Quantum bond vibrations in the dication of benzene, C₆H₆²⁺

In a Su–Schrieffer–Heeger model without Coulomb terms, 4 π electrons in all, each of spin ½, move on 6 carbon atoms, bonded along 1–2–3–4–5–6–1. The one-electron matrix h has −t on each of the 6 bonds, and each t is the coordinate of its own untruncated oscillator, with the potential (t − 1)²/κ and the quantum ω. In units of an unstrained bond's hopping, κ = 0.8 and ω = 0.1. Enclose the ground energy E, counted from the free oscillators' zero-point energy.

Bounds are rounded outwards (lower ones down, upper ones up), and both terms of a bond's energy are rounded so as to lower it. The tables' gaps come from the printed numbers.

At t = 1, det(x + h) = (x − 1)²(x + 1)²(x − 2)(x + 2). The occupied Hückel levels are −2.000, −1.000, which give −6.000. A Lewis structure that doubles 1–6, 2–3, at t = 1.8, gives E ≤ −2·2.8 = −5.6.

At any geometry the electrons' energy is at least −tr|X| − 2μ, with X = h − μ, and tr|X| ≤ tr(A + XA⁻¹X)/2 for every matrix A > 0. That is quadratic in the t's, so H lies above a set of softened harmonic oscillators. For μ = 0 and a diagonal A, each atom adds −A/2. A bond gains −ct², with c the mean of 1/A on its two atoms, and its ground energy is −c/(1 − κc) + (ω/2)(√(1 − κc) − 1).
A = 2.2, as in McClelland's bound, gives E ≥ −6·1.1 − 6(0.7143 + 0.0102) = −10.947.

From above, relaxing the bonds to t = 1 + κp, with p the bond order, moves the levels to −2.81, −1.71, at an elastic cost of 1.529. From the unrounded levels, that determinant gives E ≤ −7.502, and mixing in states with one phonon and one electron–hole pair gives E ≤ −7.541 (10 ms). The unrounded levels' HOMO–LUMO gap goes from 0 to 0.612. The tables give upper minus lower bound relative to the upper bound's gain over Hückel, here 1.541. The choice A = |X|, with μ at the Fermi level, makes the inequality exact at one geometry. At the relaxed one its diagonal is 1.90, 2.12, 1.90, 1.90, 2.12, 1.90. The first row is worked above, and the last bound is a separate certificate with a full matrix A.
A | E ≥ | gap
a number | −10.947 | 221%
|X| with every t ≈ 1.40 | no bound: A is singular | undefined
|X| at the relaxed geometry | no bound: the oscillators are unstable | undefined
optimized (80 ms) | −7.845 | 20%

The optimized A leaves frequencies of 0.07, 0.33, 0.33, 0.56, 0.56, 0.65 times ω. Against the determinant it loses 0.343, 49% of that in the potential's minimum and 51% in zero-point energy, while the phonon admixture gains 0.039. Uncertified:
bonds | relaxed t | mean t in the lower bound
1–2, 2–3, 4–5, 5–6 | 1.55 | 1.39
1–6, 3–4 | 1.10 | 1.39

one change | range of relaxed t | E ≥, relaxed A | E ≥, optimized A | E ≤ | gap
ω = 0.03 | as above | unstable | −7.723 | −7.515 | 14%
ω = 0.3 | as above | unstable | −8.170 | −7.599 | 36%
ω = 0.5 | as above | unstable | −8.440 | −7.643 | 49%
ω = 1 | as above | unstable | −8.991 | −7.723 | 74%
κ = 0.1 | 1.02 to 1.07 | unstable | −6.310 | −6.197 | 57%
κ = 0.2 | 1.03 to 1.13 | unstable | −6.541 | −6.389 | 39%
κ = 0.3 | 1.04 to 1.20 | unstable | −6.761 | −6.580 | 31%
κ = 1.2 | 1.13 to 1.83 | unstable | −8.728 | −8.316 | 18%
κ = 1.5 | 1.15 to 2.04 | unstable | −9.402 | −8.900 | 17%